Onsager's bound for 60 ions in a round harmonic trap

60 classical point ions move in three dimensions: 8 of kind A (charge q = 1, stiffness s = 1), 4 of kind B (charge q = 1, stiffness s = 3), 40 of kind C (charge q = 1, stiffness s = 6) and 8 of kind D (charge q = 3, stiffness s = 8). A pair at distance r has the energy qq′/r, and the trap gives each particle qsρ²/2, where ρ is its distance from the centre. A charge 4 of the same sign is fixed at the centre. Enclose the lowest energy E₀.

Bounds are rounded outwards (lower ones down, upper ones up). Percentage gaps come from the printed bounds.

Onsager's idea is to smear each charge over a ball of radius a. By Newton's theorem that can only lower the repulsions, and it adds the self-energy 3q²/(5a). The result is a charged fluid, whose energy is convex in its density, so it can't lie below the fluid's equilibrium.

The fluid. A layer that encloses the charge y balances at ρ³ = y/s, and adds (3/2)(sy²)^(1/3) per unit charge, whose integral is 0.9(sy⁵)^(1/3). Stiffer kinds lie inside, with empty gaps between them.
kind | y | ρ | energy
D | 4 to 28 | 0.794 to 1.518 | 446.59
C | 28 to 68 | 1.671 to 2.246 | 1430.47
B | 68 to 72 | 2.83 to 2.884 | 146.98
A | 72 to 80 | 4.16 to 4.309 | 215.28
The total is 2239.32.

Smearing also raises a particle's trap energy by (3/10)qsa². The two costs are least at a³ = q/s, when the ball has the fluid's density, and then total 0.9q²/a. The table uses the unrounded a.
kind | a | cost each | cost in all
A | 1 | 0.9 | 7.20
B | 0.6934 | 1.29802 | 5.19
C | 0.5503 | 1.63541 | 65.42
D | 0.7211 | 11.23245 | 89.86
Subtracting 167.67 gives E₀ ≥ 2071.6.

The best of 300 numerical descents gives 2071.6 ≤ E₀ ≤ 2087.8. Its particles lie at these ρ:
kind | fluid | crystal | 2a | median distance to the nearest particle of any kind
A | 4.16–4.31 | 8 at 4.19–4.20 | 2.00 | 2.36
B | 2.83–2.88 | 4 at 2.79 | 1.39 | 1.50
C | 1.67–2.25 | 40 at 1.82–1.99 | 1.10 | 0.99
D | 0.79–1.52 | 8 at 1.14–1.18 | 1.44 | 1.06

Overlapping balls account for 0.8% of the gap (uncertified, from unrounded values): 68 CC pairs within 1.10, the closest at 0.95 (0.1%); 42 CD pairs within 1.27, the closest at 1.04 (0.7%) and 8 DD pairs within 1.44, the closest at 1.32 (under 0.1%). The rest is the smeared crystal's energy above the fluid's. Relative to the correlation energy, 151.5, by which the crystal undercuts the 2239.32 of the fluid, the gap is 11%. Other shapes, each at its best size, do no better:
smearing | lower bound | gap
hollow spheres | 2063.2 | 16%
Gaussian clouds | 2065.9 | 14%
balls of one radius, 0.65 | 2067.5 | 13%

By the virial theorem the trap holds a third of E₀, so in any ground state its energy is between 690.5 and 696.0.